The saturation field of the spin-1 Ising–Heisenberg sawtooth chain with biquadratic exchange

Each cell n ∈ ℤ has spins aₙ and bₙ of length 1 (ħ = 1), and

H = H₀ − h Sᶻ_total, with H₀ = Σₙ [aₙ·bₙ + bₙ·aₙ₊₁ + aᶻₙaᶻₙ₊₁ − (aₙ·bₙ)² − (bₙ·aₙ₊₁)²].

Bracket h_sat, the least h at which the polarized state is a ground state.

Bounds and percentage ranges are rounded outwards (lower ends down, upper ends up), but values after ≈ are rounded to the nearest. Excesses come from the printed numbers.

The polarized state has ⟨H₀⟩ = 3 × 1 − 2 × 1 = 1 per cell. A magnon (one spin lowered by a step) of momentum k costs an eigenvalue of h + T, where the Hermitian matrix T has

T_aa = −4, T_bb = −2, T_ab = 1 + e^(−ik).

With u = cos k, det(h + T) = h² − 6h − 2u + 6. This is h² − 6h + 4 at k = 0 and (h − 4)(h − 2) at k = π. Over all k, the largest root in h occurs at k = 0. Below it a magnon lowers the energy, so h_sat ≥ h₁ = 3 + √5 ≈ 5.23607.

N magnons that change H₀ by E prove h_sat ≥ −E/N. A site named twice is lowered twice. On Bloch sums of the magnon pairs a₁a₁, a₁b₁, b₁b₁ and b₁a₂ with momentum 0, H₀ changes by [[−10, 2, −2, 2], [2, −6, 2, 0], [−2, 2, −6, 2], [2, 0, 2, −6]], with lowest level at most −12.8989, so h_sat ≥ 6.4494, above h₁. Each row below limits the span from the first magnon to the last, in sites ordered a₁, b₁, a₂, …, which cramps the larger N.

N | greatest span | states | momentum | mean span | h_sat ≥ | above h₁?
2 | 48 | 98 | 0 | 0.3 | 6.5248 | yes
3 | 24 | 648 | 0 | 12.7 | 6.0845 | yes
4 | 12 | 860 | 0 | 7.4 | 6.4802 | yes
5 | 8 | 756 | 0 | 6.5 | 5.9188 | yes
6 | 6 | 432 | 0 | 5.6 | 5.5091 | yes

The two magnons favour a₁a₁ (55%), b₁b₁ (17%) and a₁b₁ (13%), with the rest spread over other configurations.

From above, H is the sum of the translates of

K = a₁·b₁ + b₁·a₂ + aᶻ₁aᶻ₂ − (a₁·b₁)² − (b₁·a₂)² − h[(1/2) (aᶻ₁ + aᶻ₂) + bᶻ₁],

whose polarized state lies below all its states with 1, 2, 3 and 4 magnons beyond h ≈ 5.236, 6.715, 5.178 and 4.087 respectively (no larger number needs more than the highest of these), so h_sat ≤ 6.715. Longer runs of sites, and added terms that cancel between translates, give these upper bounds:

best cluster tried of each length | equal shares | best terms added | excess over 6.5248 | time
a₁b₁a₂ | 6.715 | 6.715 | 2.9% | 0.07 s
a₁…b₂ | 8.746 | 6.579 | 0.83% | 0.1 s
a₁…a₃ | 8.594 | 6.542 | 0.26% | 0.3 s
a₁…b₃ | 8.223 | 6.5313 | 0.10% | 1 s

So 6.5248 ≤ h_sat ≤ 6.5313, which exceeds h₁ by 24.6 to 24.8%. The lower bound comes from the row with N = 2 and greatest span 48, and the upper from the row a₁…b₃, by separate certificates that are not printed.

With coupling g on (aₙ·bₙ)² + (bₙ·aₙ₊₁)², and 2, 3 and 4 magnons kept within spans of only 32, 16 and 10 sites, which can understate or hide their binding:

g | h₁ | reached at | from 2 to 4 magnons | best upper bound on a₁…b₃
−0.25 | 3 + √5 ≈ 5.2361 | k = 0 | not needed | 5.2361
−0.5 | 3 + √5 ≈ 5.2361 | k = 0 | 5.4444 (N = 2) | 5.4646
−1.5 | 3 + √5 ≈ 5.2361 | k = 0 | 7.6923 (N = 2) | 7.6949
−2 | 3 + √5 ≈ 5.2361 | k = 0 | 8.8929 (N = 2) | 8.8942
−3 | 3 + √5 ≈ 5.2361 | k = 0 | 11.3367 (N = 2) | 11.3372